Random isotopes in a harmonic chain with third neighbours: the zero-point energy

Atoms of mass 1 on the infinite chain with third neighbours (short bonds join i to i + 1, and long bonds i to i + 3) have one displacement x each. A site has 2 short bonds and 2 long bonds. A bond costs ½K(x_i − x_j)², with K = 4 (short) and 1 (long), and each site has a tether 8x². Independently, with probability 1/2, each atom has its mass multiplied by 2.
Bound the quantum ground-state energy per atom, e, with ħ = 1.

Bounds and ranges, including those in percent, are rounded outwards (lower ends down, upper ends up). Gaps and other percentages come from the printed bounds.

Let ξ = 1 or 1/2 be the factor on an atom's inverse mass, so that ξ_k = ⟨ξᵏ⟩ = 3/4, 5/8, 9/16, 17/32. With D the force-constant matrix in mass-weighted coordinates, e = ½ tr √D per atom. This is 2.532912 to 2.532913 if every ξ = 1, and 1.791039 to 1.791040 if every ξ = 1/2. It is jointly concave in the ξ's and, as a trace norm, jointly convex in their square roots. By Jensen's inequality, the uniform crystal with ξ = 3/4 gives e ≤ 2.1936, and that with ξ = 0.7285 ≤ ⟨√ξ⟩² gives e ≥ 2.1618. The latter is also the energy of two pure domains, up to rounding.

At most μ₀ = 1 mode per atom can have ω > 0. The moments μ_k = tr Dᵏ per atom are sums over closed walks on the atoms. Staying has the weight 26/m, and stepping along a bond −K/m. Using one atom j times brings a factor ξ_j:
μ₁ = 26ξ₁ = 39/2
μ₂ = 676ξ₂ + 34ξ₁² = 3533/8
μ₃ = 17576ξ₃ + 2652ξ₁ξ₂ = 89037/8
μ₄ = 456976ξ₄ + 91936ξ₁ξ₃ + 46482ξ₂² + 1284ξ₁²ξ₂ + 640ξ₁⁴ = 4805839/16

Now 2e sums ω over the modes, and μ_k sums ω²ᵏ. By Hölder's inequality, e ≤ ½√(μ₀μ₁) ≤ 2.2080 and e ≥ ½√(μ₁³/μ₂) ≥ 2.0487. Polynomials that are nonnegative for ω ≥ 0 and have no odd power beyond ω, summed over the modes, do better:
(ω − 4)²(ω − 5)²(ω² + 18ω + 101) = ω⁶ − 102ω⁴ + 6141ω² − 29160ω + 40400 ≥ 0, so 58320e ≤ 40400μ₀ + 6141μ₁ − 102μ₂ + μ₃, or e ≤ 2.1645.
ω(ω − 4)²(ω − 5)²(101ω³ + 1818ω² + 11821ω + 29160) = 101ω⁸ − 8682ω⁶ + 291381ω⁴ − 5769200ω² + 11664000ω ≥ 0, so 23328000e ≥ 5769200μ₁ − 291381μ₂ + 8682μ₃ − 101μ₄, or e ≥ 2.1480.

Such polynomials with n double roots need the moments up to μ_2n, and the best roots are Gauss nodes. The moments are exact, from an expansion in the fluctuations of ξ with the listed number of terms.
n | μ_2n/μ_(2n−1) | terms | e ≥ | e ≤ | gap/upper bound | seconds from n − 1 to n
2 | 27.0 | 362 | 2.1539 | 2.1635 | 0.44% | 0.002
3 | 29.0 | 1830 | 2.16137 | 2.16229 | 0.043% | 0.003
4 | 30.1 | 8228 | 2.162100 | 2.162196 | 0.0044% | 0.008
5 | 30.8 | 33136 | 2.162180 | 2.162190 | 0.00046% | 0.03
In all, 2.162180 ≤ e ≤ 2.162190.

The random mixture lies 0.009% to 0.010% above two pure domains, so zero-point motion strictly favours demixing. At other probabilities, with n = 7:
probability | μ₁ | μ₂ | e ≥ | e ≤ | excess over domains
0.1 | 24.7 | 655.985 | 2.458802 | 2.458803 | 0.003% to 0.004%
0.25 | 22.75 | 575.28125 | 2.347603 | 2.347605 | 0.006% to 0.007%
0.75 | 16.25 | 309.03125 | 1.976666 | 1.976668 | 0.007% to 0.009%
0.9 | 14.3 | 229.985 | 1.865303 | 1.865304 | 0.004% to 0.005%